Weighted clusters for the SU(4) Heisenberg model on the J₁–J₂ diamond lattice, J = (1, 0.5)

SU(4) spins, each with four colours, sit on the infinite J₁–J₂ diamond lattice. Its 3D cell has two sites (A1, A2), and A2(1,0,0) is A2 shifted by (1,0,0) cells. Each cell's 16 bonds form two symmetry classes:
class 1, J₁ = 1: A1–A2, A1–A2(1,0,0), A1–A2(0,1,0), A1–A2(0,0,−1) (first neighbours, making a connected net)
class 2, J₂ = 0.5: A1–A1(1,0,0), A1–A1(0,1,0), A1–A1(0,0,1), A1–A1(1,−1,0), A1–A1(1,0,1), A1–A1(0,1,1), A2–A2(1,0,0), A2–A2(0,1,0), A2–A2(0,0,1), A2–A2(1,−1,0), A2–A2(1,0,1), A2–A2(0,1,1) (second neighbours, making separate nets)
H = Σ J Pᵢⱼ counts each bond once. Pᵢⱼ swaps two sites' colours. Bound the ground-state energy per site, e.

Bounds are rounded outwards (lower ones down, upper ones up), and a tiny safety margin can shift even round values. Gaps and percentages come from the printed numbers.

Let p₁, p₂ be the means of ⟨P⟩ over each class. Then e = 2p₁ + 3p₂. The contents of Young diagrams with at most four rows show 4p₁ + 12p₂ ≥ −3 on a 16-arm star and 7p₁ + 6p₂ ≥ −5 on a complete multipartite graph of 1 + 1 + 6 sites (A1, A2, A1(−1,0,0), A1(0,−1,0), A1(0,0,1), A2(1,0,0), A2(0,1,0), A2(0,0,−1)). Multiplying by 0.15 and 0.2 and summing gives e ≥ −1.4500.

Any state bounds e from above. These repeat a unit along the given cell vectors, perhaps with commuting or disjoint gates on top, so that interval arithmetic can evaluate them on the infinite lattice.
optimized unit | repeated by | e ≤
ten unentangled spins | (1,0,2) (1,−1,−1) (0,2,1) | 0.3125 + 10⁻⁶
two 8-site and one 4-site cluster | (2,−1,2) (1,2,1) (1,−1,−1) | −0.2000
two 8-site and one 4-site cluster joined by nine 2-site gates | (2,−1,2) (1,2,1) (1,−1,−1) | −0.2000

For Anderson's cluster bound, spread one cell's total couplings, 4 for p₁ and 6 for p₂, over the matching terms in a cluster, to make an operator W. Averaged over its symmetry copies, ⟨W⟩ = 2e in the ground state, so e ≥ λ/2 for its lowest eigenvalue λ. The weights can be tuned, and other terms added with weights that cancel over equivalent places, since neither changes that average. These are five of 38 clusters tried with tuned weights, each the best trade-off of bound and simplicity in its size range, except IV, picked as a weaker contrast:
I, A1 with four of its 16 neighbours: A1, A2, A2(1,0,0), A2(0,1,0), A2(0,0,−1)
II, a triangle with four of its 30 neighbours: A1, A2, A1(0,0,1), A1(−1,0,0), A1(0,−1,0), A1(1,0,1), A1(0,1,1)
III, a triangle with four of its 30 neighbours and one further site: A1, A2, A1(0,0,1), A1(1,0,1), A1(0,1,1), A2(1,1,1), A1(−1,0,0), A1(0,−1,0)
IV, a class-2 tetrahedron with four of its 34 neighbours: A1, A1(1,0,0), A1(0,1,0), A1(0,0,−1), A2, A2(2,0,0), A2(0,2,0), A2(0,0,−2)
V, a class-2 tetrahedron with six of its 34 neighbours: A1, A1(1,0,0), A1(0,1,0), A1(0,0,−1), A2(1,0,0), A2(0,1,0), A2(0,0,−1), A2(1,1,0), A2(1,0,−1), A2(0,1,−1)

The table has certified lower bounds on e, with the number of free weights in brackets. The gap is from a row's best bound to the best trial state's energy, relative to 1.4500, that state's depth below the infinite-temperature energy 1.25.
cluster | sites | bonds by class | equal weights | tuned weights | added pair terms | added three-site terms | gap | seconds
I | 5 | 4+6 | −2.5001 | none free | none free | none free | 159% | <0.1
II | 7 | 4+11 | −2.8637 | −2.3822 (5) | none free | −2.2469 (9) | 141% | 0.6
III | 8 | 6+11 | −3.0304 | −2.3818 (6) | −2.3089 (8) | −2.2358 (18) | 140% | 1
IV | 8 | 4+6 | −3.1987 | none free | none free | none free | 207% | 0.1
V | 10 | 12+18 | −1.8590 | −1.8590 (1) | none free | not run | 114% | 1
The 7 sites of II beat the 8 of IV by 0.9518.

Number the sites of V from 1 to 10. Equal weights put 1/3 for p₁ on 1–5, 1–6, 1–7, 2–5, 2–8, 2–9, 3–6, 3–8, 3–10, 4–7, 4–9, 4–10; 1/3 for p₂ on 1–2, 1–3, 1–4, 2–3, 2–4, 3–4, 5–6, 5–7, 5–8, 5–9, 6–7, 6–8, 6–10, 7–9, 7–10, 8–9, 8–10, 9–10. For the Young diagrams [3,3,2,2], [3,3,3,1], [4,2,2,2], [4,3,2,1], [4,3,3], W's lowest levels are −3.7179, −3.3930, −3.1293, −2.4625, −1.7328, and no other sector goes below the least of them. Interval Cholesky factorization proves W ≥ −3.7179, so e ≥ −1.8590.

No cluster here improves on the −1.4500 worked out above. So −1.4500 ≤ e ≤ −0.2000, which is 0.5125 to 1.7625 below the unentangled state's 0.3125.
uncertified mean | optimum of cluster V | best trial state | difference × coefficient in e
p₁ | −0.3718 | −0.2595 | 0.2246
p₂ | −0.3718 | 0.1063 | 1.4343
The last column adds up to 1.6589, which differs from cluster V's gap of 1.6590 owing to rounding.

Retuning cluster III, without added terms, at other values of J₂ gives these bounds, beside its uncertified means:
J₂ | e ≥ | p₁ | p₂
−0.1 | −1.2931 | −0.73 | −0.29
0.1 | −1.6509 | −0.73 | −0.30
0.3 | −2.0152 | −0.73 | −0.30
0.7 | −2.7504 | −0.73 | −0.31
0.9 | −3.1320 | −0.63 | −0.35
1.3 | −4.1093 | −0.27 | −0.46
Used as a trial state at another J₂, the original ground state has energy e + (6p₂)(J₂ − 0.5), which can't be below that row's bound. Since e ≤ −0.2000, J₂ = 1.3 gives p₂ ≥ (−4.1093 + 0.2000)/4.8 ≥ −0.815 and J₂ = −0.1 gives p₂ ≤ (−1.2931 + 0.2000)/(−3.6) ≤ 0.304.